Stark shift of 1,1-dibromoethane at 10 kV/cm

Treat 1,1-dibromoethane (SMILES CC(Br)Br) as a rigid rotor with principal axes a, b and c, ignoring nuclear spin. Its calculated dipole (B3LYP/def2-SVPD) is 1.9 D along the b axis and 0.58 D along the c axis. With no angular momentum about the field, a state is a function of the field's direction n = (x, y, z) in the frame (a, b, c). In GHz, with its rounded rotational constants, a coupling of 0.5034 per D·kV/cm and L = −i n×∇ on the unit sphere,

H = 5.19 L_x² + 1.19 L_y² + 0.997 L_z² − 9.56y − 2.92z.

Bound its lowest eigenvalue E, and how well 10 kV/cm orients the dipole. All claims are about this model, not about experiment.

Bounds, including derived ones and any figure marked "at least", are rounded outwards (lower ones down, upper ones up), and the field term's minimum is rounded down. Gaps and percentages come from the printed bounds.

The field term alone gives E ≥ −9.99600. To use the kinetic energy, take Barta's bound E ≥ min Hψ/ψ with ψ = exp(k·n). The linear part of this local energy is (6.187k_y − 9.56)y + (6.38k_z − 2.92)z, when k_x = 0, and the rest is −5.19(n×k)_x² − 1.19(n×k)_y² − 0.997(n×k)_z². Cancelling the linear part, with k ≈ (0, 1.55, 0.458), proves E ≥ −13.48, worse than before. The better choice k = (0, 0.79, 0.24) has

Hψ/ψ ≈ −4.672y − 1.389z − 0.691x² − 0.299y² + 1.968yz − 3.239z².

Add 3.56(x² + y² + z² − 1), which is zero, and complete the squares:

2.869x² + 3.261(y + 0.3018z − 0.7164)² + 0.02399(z + 0.4389)² − 5.238.

Done in exact fractions, this gives E ≥ −5.24.

From above, k = (0, 1.1, 0.3) has |⟨n⟩| = coth 2|k| − 1/(2|k|) = 0.58260, with |k| = 1.1402, and energy (0.58260/1.1402)(3.0935·1.1² + 3.19·0.3² − 9.56·1.1 − 2.92·0.3). Hence E ≤ −3.76.

For a convergent ladder, keep the spherical harmonics up to J, and within the rest replace the field term by its minimum, about −9.99600. That lowers H and leaves only shell J + 1 coupled; higher shells lie above 0.997(J + 2)(J + 3) − 9.99600. At J = 0 the coupled levels solve E = −9.56²/[3(−3.809 − E)] − 2.92²/[3(−3.616 − E)], the rest of shell 1 lies at −7.809, and the bound is the least of all these.

J | lower | Ritz (upper) | gap/|E| | time
0 | −8.0 | 0 | 206% | 3 ms
1 | −5.3 | −3.4 | 49% | 4 ms
2 | −3.910 | −3.852 | 1.5% | 8 ms
3 | −3.8821 | −3.8805 | 0.041% | 7 ms
4 | −3.881568 | −3.881544 | 0.00062% | 6 ms
5 | −3.8815620 | −3.8815617 | 7.7×10⁻⁶% | 7 ms

So the exponentials miss E by 35% from below and 3.1% from above, and the ladder passes them at J = 2 and J = 2. Second-order perturbation theory, −(9.56²/6.187 + 2.92²/6.38)/3 = −5.37, is too low by at least 1.4. Harmonic libration about the field, with quanta 4.501 and 10.19, gives half their sum less 9.99600, or −2.651, too high by at least 1.2. Taken alone, the dipole along b gives [−3.6226, −3.6225] and the dipole along c gives [−0.42705, −0.42704]; their sum is too low by at least 0.16.

E is concave in the field, and its slope against the relative field is −√(9.56² + 2.92²)⟨cos⟩, for the angle between dipole and field. At 9.9 and 10.1 kV/cm it is at least −3.82035 and −3.94301, against at most −3.88156 midway. So (−3.82035 + 3.88156)/0.01 ≤ √(9.56² + 2.92²)⟨cos⟩ ≤ (−3.88156 + 3.94301)/0.01, and for 1,1-dibromoethane ⟨cos⟩ lies in [0.6123, 0.6148]. The last Ritz state has ⟨n⟩ = (0, 0.588, 0.175), uncertified, for a dipole along (0, 0.956, 0.292). The next eigenvalue of this H, 2.187 above E without a field, lies in [0.0083008, 0.0083047] by the last row's matrices, which is 3.88986 to 3.88987 above it.

Gaps and ratios use the printed bounds unless stated. Intermediate decimals and uncertified values are each rounded from full precision, but the libration estimate uses the printed ones. The comparisons with E use the table's best bounds, which are tighter than the worked exponentials'.